Order of two Bloch levels at k = (1/2, 1/2, 0) in a base-centred orthorhombic lattice with space group Cmcm

A particle in the infinite continuum has H = −∇² + V, with

V = −2.5 C₁ + 3 C₂
C₁ = cos x cos y
C₂ = cos 2x sin 2y sin z

The coordinates are the phases bᵢ·r of the conventional cell's reciprocal basis, so ∇² = ∂x² + 1.5∂y² + 2∂z², with energies in units of ħ²b₁²/2m. Reciprocal vectors G = (h, j, l) have integer entries with h + j even, and |G|² = h² + 1.5j² + 2l².

At Bloch vector k = (1/2, 1/2, 0), sector A is odd under (x, y, z) → (−x, −y, −z) and (−x, −y, z + π). Sector B is even under (x, y, −z + π) and (−x, −y, −z). Bound their lowest levels, E_A and E_B, and Δ = E_B − E_A.

Bounds are rounded outwards (lower ones down, upper ones up). Percentages, and bounds on Δ for this V, come from the printed numbers.

Term by term V ≥ −(2.5×1 + 3×1) = −5.5, and subdividing the cell proves V ≥ v = −4.89.

Sector A has symmetrized waves of kinetic energy 0.625, 2.625, 2.625, …, of which 14 are needed.

function | kinetic energy t | mean square
f₁ = sin(x/2 + y/2) | 0.625 | 1/2
f₂ = sin(3x/2 − y/2) | 2.625 | 1/2
f₃ = sin(x/2 − 3y/2) | 3.625 | 1/2
f₄ = sin(3x/2 + 3y/2) | 5.625 | 1/2
f₅ = cos(x/2 − 3y/2) sin z | 5.625 | 1/4
f₆ = sin(5x/2 + y/2) | 6.625 | 1/2
f₇ = cos(3x/2 + 3y/2) sin z | 7.625 | 1/4
f₈ = sin(5x/2 − 3y/2) | 9.625 | 1/2
f₉ = cos(5x/2 − 3y/2) sin z | 11.625 | 1/4
f₁₀ = cos(x/2 + 5y/2) sin z | 11.625 | 1/4
f₁₁ = cos(3x/2 − 5y/2) sin z | 13.625 | 1/4
f₁₂ = cos(7x/2 + 3y/2) sin z | 17.625 | 1/4
f₁₃ = cos(5x/2 + 5y/2) sin z | 17.625 | 1/4
f₁₄ = cos(7x/2 − 5y/2) sin z | 23.625 | 1/4

C₁f₁ = −(1/4) f₁ + (1/4) f₂ − (1/4) f₃ + (1/4) f₄
C₂f₁ = (1/4) f₇ + (1/4) f₉ − (1/4) f₁₁ − (1/4) f₁₃
Vf₁ = 0.625 f₁ − 0.625 f₂ + 0.625 f₃ − 0.625 f₄ + 0.75 f₇ + 0.75 f₉ − 0.75 f₁₁ − 0.75 f₁₃
C₁f₂ = (1/4) f₁ + (1/4) f₃ + (1/4) f₆ + (1/4) f₈
C₂f₂ = −(1/4) f₅ + (1/4) f₁₀ − (1/4) f₁₂ + (1/4) f₁₄
Vf₂ = −0.625 f₁ − 0.625 f₃ − 0.75 f₅ − 0.625 f₆ − 0.625 f₈ + 0.75 f₁₀ − 0.75 f₁₂ + 0.75 f₁₄

So f₁ has energy θ = 0.625 + 0.625 = 1.25, and squared couplings (after normalization) w₂ = 0.625² = 0.390625, w₃ = 0.625² = 0.390625, w₄ = 0.625² = 0.390625, w₇ = 0.75²/2 = 0.28125, w₉ = 0.75²/2 = 0.28125, w₁₁ = 0.75²/2 = 0.28125 and w₁₃ = 0.75²/2 = 0.28125. Orthogonal to f₁ and f₂, H ≥ t + v ≥ 2.625 − 4.89 = −2.265. So E = −2.27 is a lower bound if the Schur complement of H − E on f₁ and f₂ is nonnegative. Each other function lowers that by at most the product of its couplings over t + v − E, which leaves 1/2 × [[a, b], [b, c]], with
a = 3.52 − 0.390625/1.005 − 0.390625/3.005 − 0.28125/5.005 − 0.28125/9.005 − 0.28125/11.005 − 0.28125/15.005 ≥ 2.869
c = 4.895 − 0.390625/1.005 − 0.28125/3.005 − 0.390625/4.005 − 0.390625/7.005 − 0.28125/9.005 − 0.28125/15.005 − 0.28125/21.005 ≥ 4.196
|b| = |−0.625 + 0.390625/1.005| ≤ 0.237
As a > 0 and ac ≥ b², E_A ≥ −2.27. From above, f₁ + u f₂ has energy (1.25 − 1.25 u + 2.625 u²)/(1 + u²), and u = 0.39 gives E_A ≤ 1.01.

Sector B starts at t = 0.625, 2.625, 2.625, …, of which 14 are needed.

function | t | mean square
g₁ = cos(x/2 + y/2) | 0.625 | 1/2
g₂ = cos(3x/2 − y/2) | 2.625 | 1/2
g₃ = cos(x/2 − 3y/2) | 3.625 | 1/2
g₄ = cos(3x/2 + 3y/2) | 5.625 | 1/2
g₅ = sin(x/2 − 3y/2) sin z | 5.625 | 1/4
g₆ = cos(5x/2 + y/2) | 6.625 | 1/2
g₇ = sin(3x/2 + 3y/2) sin z | 7.625 | 1/4
g₈ = cos(5x/2 − 3y/2) | 9.625 | 1/2
g₉ = sin(5x/2 − 3y/2) sin z | 11.625 | 1/4
g₁₀ = sin(x/2 + 5y/2) sin z | 11.625 | 1/4
g₁₁ = sin(3x/2 − 5y/2) sin z | 13.625 | 1/4
g₁₂ = sin(7x/2 + 3y/2) sin z | 17.625 | 1/4
g₁₃ = sin(5x/2 + 5y/2) sin z | 17.625 | 1/4
g₁₄ = sin(7x/2 − 5y/2) sin z | 23.625 | 1/4

C₁g₁ = (1/4) g₁ + (1/4) g₂ + (1/4) g₃ + (1/4) g₄
C₂g₁ = (1/4) g₇ − (1/4) g₉ − (1/4) g₁₁ + (1/4) g₁₃
Vg₁ = −0.625 g₁ − 0.625 g₂ − 0.625 g₃ − 0.625 g₄ + 0.75 g₇ − 0.75 g₉ − 0.75 g₁₁ + 0.75 g₁₃
C₁g₂ = (1/4) g₁ + (1/4) g₃ + (1/4) g₆ + (1/4) g₈
C₂g₂ = −(1/4) g₅ + (1/4) g₁₀ + (1/4) g₁₂ − (1/4) g₁₄
Vg₂ = −0.625 g₁ − 0.625 g₃ − 0.75 g₅ − 0.625 g₆ − 0.625 g₈ + 0.75 g₁₀ + 0.75 g₁₂ − 0.75 g₁₄

Here θ = 0.625 − 0.625 = 0, and w₂ = 0.625² = 0.390625, w₃ = 0.625² = 0.390625, w₄ = 0.625² = 0.390625, w₇ = 0.75²/2 = 0.28125, w₉ = 0.75²/2 = 0.28125, w₁₁ = 0.75²/2 = 0.28125 and w₁₃ = 0.75²/2 = 0.28125. Keeping g₁ and g₂, with E = −2.27 below 2.625 − 4.89:
a = 2.27 − 0.390625/1.005 − 0.390625/3.005 − 0.28125/5.005 − 0.28125/9.005 − 0.28125/11.005 − 0.28125/15.005 ≥ 1.619
c = 4.895 − 0.390625/1.005 − 0.28125/3.005 − 0.390625/4.005 − 0.390625/7.005 − 0.28125/9.005 − 0.28125/15.005 − 0.28125/21.005 ≥ 4.196
|b| = |−0.625 − 0.390625/1.005| ≤ 1.014
As a > 0 and ac ≥ b², E_B ≥ −2.27. From above, g₁ + u g₂ has energy (−1.25 u + 2.625 u²)/(1 + u²), and u = 0.23 gives E_B ≤ −0.14.

So far −3.28 ≤ Δ ≤ 2.13, which leaves the order open. Now let P project on a sector's n functions of least kinetic energy, listed above or not. Ritz's upper bound ignores the rest. Schur's lower bound keeps the couplings to them, but lowers V to −4.89 among them. Aronszajn's lowers W = V + 4.89 ≥ 0 to WP(PWP)⁻¹PW, and also bounds the second level, which Temple's inequality needs.

sector | n | Ritz (upper) | Schur | Aronszajn | Temple | (upper − best lower)/splitting | time
A | 1 | 1.25 | −2.40 | −2.31 | no bound | 295% | 4 ms
A | 3 | 1.01 | −1.49 | −1.35 | no bound | 196% | 5 ms
A | 7 | 0.88 | 0.51 | 0.56 | −2.85 | 27% | 6 ms
A | 18 | 0.773 | 0.718 | 0.720 | −0.148 | 4.4% | 6 ms
A | 41 | 0.7382 | 0.7346 | 0.7346 | 0.6283 | 0.30% | 11 ms
A | 91 | 0.735332 | 0.735285 | 0.735285 | 0.732446 | 0.0039% | 27 ms
A | 203 | 0.73529012 | 0.73528991 | 0.73528991 | 0.73526902 | 1.7×10⁻⁵% | 0.1 s
B | 1 | 0.00 | −2.48 | −2.35 | no bound | 195% | 4 ms
B | 3 | −0.14 | −1.76 | −1.56 | no bound | 118% | 5 ms
B | 7 | −0.35 | −0.57 | −0.55 | −1.06 | 17% | 5 ms
B | 18 | −0.426 | −0.489 | −0.486 | −0.688 | 5.0% | 8 ms
B | 41 | −0.4687 | −0.4716 | −0.4715 | −0.4910 | 0.23% | 12 ms
B | 91 | −0.471043 | −0.471096 | −0.471096 | −0.471850 | 0.0044% | 28 ms
B | 203 | −0.47109114 | −0.47109131 | −0.47109131 | −0.47109555 | 1.4×10⁻⁵% | 0.1 s

Hence −1.20638143 ≤ Δ ≤ −1.20638105, and B is lower. Among all the levels at this k (uncertified), E_A is band 2 and E_B is band 1.

First-order perturbation theory gives Δ = −1.25. Second order gives 1.25 − 0.390625/2 − 0.390625/3 − 0.390625/5 − 0.28125/7 − 0.28125/11 − 0.28125/13 − 0.28125/17 ≈ 0.7424 for A, which is provably too high, by about 0.59% of |Δ|. For B it gives 0 − 0.390625/2 − 0.390625/3 − 0.390625/5 − 0.28125/7 − 0.28125/11 − 0.28125/13 − 0.28125/17 ≈ −0.5076, which is provably too low, by about 3.0% of |Δ|.

By Hellmann–Feynman, ⟨C⟩ is a level's slope in that term's amplitude. The means in the converged states are uncertified, and the last column is proved.

term | mean in f₁ | in state A | in g₁ | in state B | Δ without the term
C₁ | −1/4 | 0.07 | 1/4 | 0.52 | [−0.000001, 0.000001]
C₂ | 0 | −0.09 | 0 | −0.07 | [−1.22, −1.21]